Extended Bose–Hubbard model on the square lattice at fixed chemical potential: moment bootstrap

Each site of the infinite square lattice holds any number of bosons, n = b†b. A site has 4 neighbours.
H = −Σ_⟨ij⟩ (b_i†b_j + h.c.) + 4 Σ_⟨ij⟩ n_i n_j + 8 Σ n_i(n_i − 1) − 23 Σ n_i.
Bound e, the lowest energy per site over all particle numbers.

Bounds and proved ranges are rounded outwards (lower ends down, upper ends up). Gaps come from the rounded bounds.

For a first lower bound, dropping (b_i − b_j)†(b_i − b_j) ≥ 0 and n_i n_j ≥ 0 from every bond leaves 8n(n − 1) − 27n on each site. For n = 0, 1, 2, … this convex function starts 0, −27, −38, −33, −12, so e ≥ −38.

Trial states give the upper bounds −15.34 from a mean-field product with ⟨n⟩ = 1.03 and |⟨b⟩| = 0.68; −15.59 from a product of clusters of 4 sites.

The bootstrap works with the moments of a large periodic lattice's ground state, which stays a ground state when averaged over the space group, complex conjugation and the global phase. Let 1 be a neighbour of site 0, and average over the choices. Then
e = −23⟨n⟩ + 8⟨b†²b²⟩ − 4⟨b₀†b₁⟩ + 8⟨n₀n₁⟩.
Minimizing this under constraints that the ground state obeys gives a lower bound. For any operators O, the matrix ⟨O†O′⟩ is positive (positivity), and ⟨[H, O]⟩ = 0 (stationarity). As no O can lower the energy, the matrix G(O, O′) = ½⟨O†[H, O′] + O′†[H, O]⟩ is positive too (stability). For example,
G(b, b) = 23⟨n⟩ − 16⟨b†²b²⟩ + 4⟨b₀†b₁⟩ − 16⟨n₀n₁⟩
G(b†, b†) = −23 + 25⟨n⟩ + 16⟨b†²b²⟩ − 4⟨b₀†b₁⟩ + 16⟨n₀n₁⟩
G(n, n) = 4⟨b₀†b₁⟩
G(b², b²) = 30⟨b†²b²⟩ − 32⟨b†³b³⟩ + 8⟨b₀†²b₀b₁⟩ − 32⟨b₀†²b₁†b₀²b₁⟩
G(b†b², b†b²) = 7⟨b†²b²⟩ − 25⟨b†³b³⟩ − 16⟨b†⁴b⁴⟩ + 8⟨b₀†²b₀b₁⟩ − 16⟨b₀†²b₁†b₀²b₁⟩ + 4⟨b₀†³b₀²b₁⟩ − 16⟨b₀†³b₁†b₀³b₁⟩
G(b†², b†²) = −60 + 136⟨n⟩ + 162⟨b†²b²⟩ + 32⟨b†³b³⟩ − 16⟨b₀†b₁⟩ + 128⟨n₀n₁⟩ − 8⟨b₀†²b₀b₁⟩ + 32⟨b₀†²b₁†b₀²b₁⟩
G(b, b†b²) = 7⟨b†²b²⟩ − 16⟨b†³b³⟩ + 4⟨b₀†²b₀b₁⟩ − 16⟨b₀†²b₁†b₀²b₁⟩

The first rung is positivity for the operators 1, b₀², b₀³, and b, b† and n on site 0 and its 4 neighbours. Later rungs add stationarity and stability, which grow with the moments in use, and these groups of operators with their adjoints (not counting any that the first rung has):
hops (8 operators): b_i†b_j, n_j on bonds at site 0
far (40 operators): b within three steps
two-step (28 operators): b_i†b_k for two-step paths that contain site 0
cubics (42 operators): b_i, n_i b_i, n_i b_j, b_i†b_j² on the hops' bonds
pairs (17 operators): b_i², b_i b_j there
quartics (25 operators): b_i†²b_i², b_i†²b_i b_j, n_i n_j there
integers: ⟨O†(n₀ − m)(n₀ − m − 1)O′⟩ is positive, for m = 0…3 and O of degree 2 or less
Each dual certificate is checked in interval arithmetic. Its residual is controlled by a priori bounds ⟨b†ᵏbᵏ⟩ ≤ 2.7, 4.6, 5.7, 4.8, … for k = 1, 2, …, which follow from G(bᵏ, bᵏ) ≥ 0.

Each row keeps the earlier constraints. Where there was a choice, the first column shows the gap that each candidate would leave, and the best was taken. Gaps to −15.59 are relative to the size of the best trial state's hopping energy, which is 2.14.
gap if added | added | moments | largest matrix | e ≥ | gap | seconds (other candidates excluded)
– | first rung | 9 | 6 | −19.15 | 166% | 0.02
– | stationarity and stability | 21 | 6 | −19.15 | 166% | 0.02
hops 57%, far 166%, two-step 166%, cubics 119%, pairs 166%, quartics 166%, integers 166% | hops | 66 | 14 | −16.82 | 57% | 0.03
far 57%, two-step 51%, cubics 46%, pairs 46%, quartics 46%, integers 57% | quartics | 154 | 39 | −16.57 | 46% | 0.09
far 46%, two-step 42%, cubics 42%, pairs 43%, integers 45% | two-step | 204 | 67 | −16.49 | 42% | 0.2
far 42%, cubics 37%, pairs 41%, integers 41% | cubics | 445 | 67 | −16.39 | 37% | 0.5
far 35%, pairs 37%, integers 37% | far | 868 | 67 | −16.34 | 35% | 2
pairs 35%, integers 35% | integers | 878 | 67 | −16.34 | 35% | 3
– | pairs | 878 | 67 | −16.33 | 35% | 3
The last rung has 59 stationarity equations. Its gap is 46% without hops, 44% without stability, 42% without quartics, 40% without cubics, 37% without two-step, 37% without far and still 35% without any one of integers, stationarity or pairs.

Some optimal moments of the first and last rungs follow. They are uncertified, and quantities at an optimum use their unrounded values. Extremizing a moment on the last rung, with the energy held below the best trial state's, proves a range for it. A dash marks a first-rung moment that isn't in e.
moment | first rung | last rung | proved range
⟨n⟩ | 1.09 | 1.03 | 0.85 to 1.20
⟨b†²b²⟩ | 170.44 | 0.42 | 0.05 to 1.14
⟨b₀†b₁⟩ | 1.09 | 0.65 | 0.17 to 0.89
⟨n₀n₁⟩ | −169.14 | 0.84 | 0.08 to 1.29
⟨b†³b³⟩ | – | 0.04 | −0.01 to 0.35
At the last optimum, G(b, b†b²)² ≤ G(b, b) G(b†b², b†b²) reads 0.930² ≤ 6.25 × 1.87. The bounds leave open whether the density is exactly 1. In all, −16.33 ≤ e ≤ −15.59.

With stationarity, stability, hops, quartics and two-step added, at other chemical potentials:
coefficient of Σ n | e ≥ | trial state's e | ⟨n⟩
−15 | −9.24 | −8.27 | 0.55 to 0.97
−19 | −12.60 | −11.68 | 0.68 to 1.09
−27 | −20.89 | −19.91 | 0.95 to 1.34
−31 | −25.82 | −24.72 | 1.07 to 1.47